The second electron miniband of an InGaAs-based superlattice with eight layers in 24.5 nm

At zero in-plane momentum, an electron's envelope u(z) has H = −(d/dz) p (d/dz) + V, with p = (38.1/m) meV nm² for a relative mass m. These model layers repeat without end:

layer | material | d (nm) | V (meV) | m
1 | In0.52Al0.48As | 2.5 | 520 | 0.075
2 | In0.53Ga0.47As | 4 | 0 | 0.043
3 | In0.52Al0.48As | 1.5 | 520 | 0.075
4 | In0.53Ga0.47As | 4 | 0 | 0.043
5 | In0.52Al0.48As | 1 | 520 | 0.075
6 | In0.53Ga0.47As | 5 | 0 | 0.043
7 | In0.52Al0.48As | 1.5 | 520 | 0.075
8 | In0.53Ga0.47As | 5 | 0 | 0.043

Enclose miniband 2 for all Bloch vectors, in meV.

All bounds are rounded outwards (lower ones down, upper ones up). Widths, gaps and percentages come from the printed bounds.

A free (Neumann) cut lets u jump, so it can only lower the levels. A hard (Dirichlet) one forces u = 0, and can only raise them. Neither leaves any dependence on the Bloch vector. Cutting all eight interfaces leaves boxes with levels V + p(jπ/d)², from j = 0 if free and j = 1 if hard. Here p ≈ 508, 886, 508, 886, 508, 886, 508, 886 and pπ²/d² ≈ 802, 547, 2228, 547, 5014, 350, 2228, 350. Rounded outwards, the free levels start 0, 0, 0 and the hard ones 350, 350, 547.

Cutting through the middles of layers 1, 3, 5 and 7 leaves four wells.

between layers | lowest free levels ≥ | lowest hard levels ≤
1 and 3 | 123.5 | 208.6
3 and 5 | 98.8 | 255.8
5 and 7 | 78.5, 403.8 | 185.7, 766.7
7 and 1 | 97.6, 420.1 | 155.6, 649.2

Sorted, these put miniband 2 in [97.6, 185.7] and miniband 3 above 98.8, which doesn't separate them.

Each level is certified by a count. A layer's solution with end values u and w gives ⟨H − E⟩ = a(u² + w²) − 2buw, where q = √(|E − V|/p), a = pq cot qd and b = pq/sin qd (hyperbolic if E < V). Adding these forms gives an exact Schur complement, a cyclic matrix in which neighbouring interfaces couple by −b (the last by +b if u is antiperiodic). So the levels below E number Σ ⌊qd/π⌋, over layers with E > V, plus that matrix's negative pivots (Wittrick–Williams).

By Floquet theory the bottom of miniband 2 is the second antiperiodic level. At E = 119.8, with p and q unrounded in the later columns:

layer | E − V | q | qd | a | b
1 | −400.2 | 0.8876 | 2.219 | 461.68 | 99.22
2 | 119.8 | 0.3677 | 1.471 | 32.68 | 327.44
3 | −400.2 | 0.8876 | 1.331 | 518.51 | 256.03
4 | 119.8 | 0.3677 | 1.471 | 32.68 | 327.44
5 | −400.2 | 0.8876 | 0.888 | 634.88 | 446.96
6 | 119.8 | 0.3677 | 1.839 | −89.37 | 337.84
7 | −400.2 | 0.8876 | 1.331 | 518.51 | 256.03
8 | 119.8 | 0.3677 | 1.839 | −89.37 | 337.84

From the interface before layer 1, the diagonal is 372.31, 494.36, 551.19, 551.19, 667.56, 545.51, 429.14, 429.14 and the corner entry 337.84. These rounded entries have pivots 372, 468, 322, 348, 359, −10.7, 11073, 0.52, of the same signs as the exact ones, so the count is 0 + 1 = 1 and the bottom is above 119.8.

The top of miniband 2 is the second periodic level. At E = 129:

layer | E − V | q | qd | a | b
1 | −391 | 0.8773 | 2.193 | 456.91 | 100.68
2 | 129 | 0.3816 | 1.526 | 15.07 | 338.42
3 | −391 | 0.8773 | 1.316 | 514.77 | 257.60
4 | 129 | 0.3816 | 1.526 | 15.07 | 338.42
5 | −391 | 0.8773 | 0.877 | 632.10 | 448.24
6 | 129 | 0.3816 | 1.908 | −118.46 | 358.24
7 | −391 | 0.8773 | 1.316 | 514.77 | 257.60
8 | 129 | 0.3816 | 1.908 | −118.46 | 358.24

From the interface before layer 1, the diagonal is 338.45, 471.98, 529.84, 529.84, 647.17, 513.64, 396.31, 396.31 and the corner entry −358.24. These rounded entries have pivots 338, 442, 271, 285, 245, −307, 815, −0.57, of the same signs as the exact ones, so the count is 0 + 2 = 2 and the top is below 129.

Bisecting on the same count gives the levels for each choice of cut:

cut at | bottom ≥ | top ≤ | excess over the last row's width | time
every interface | 0 | 350 | 3725% | –
every barrier | 97.6 | 185.7 | 863% | 0.8 s
middle of layer 1 only | 119.0 | 132.0 | 42% | 0.2 s on average
middle of layer 2 only | 119.41 | 129.26 | 7.7% | –
middle of layer 3 only | 119.8 | 131.8 | 31% | –
middle of layer 4 only | 118.8 | 140.5 | 137% | –
middle of layer 5 only | 108.6 | 145.7 | 305% | –
middle of layer 6 only | 96.7 | 133.6 | 303% | –
middle of layer 7 only | 103.0 | 139.1 | 295% | –
middle of layer 8 only | 117.6 | 146.6 | 217% | –
no cut | 119.82 | 128.97 | – | 0.2 s

The free cut in layer 7 loses about 17 at the bottom. Adding γu² just after it and subtracting γu² just before it changes nothing in the uncut crystal, but makes the bound 115.90 at γ = 260, 119.82 at γ = 530 and 115.02 at γ = 1100 meV nm. These γ are chosen from the uncut crystal's edge state, as about half, once and twice its p(du/dz)/u ≈ 526 there.

With no cut, the bottom is also at most 119.83 and the top at least 128.96, so the width lies in [9.13, 9.15]. Miniband 1 ends in [94.18, 94.19], so the gap below lies in [25.63, 25.65]. Miniband 3 starts in [146.95, 146.96], so the gap above lies in [17.98, 18.00].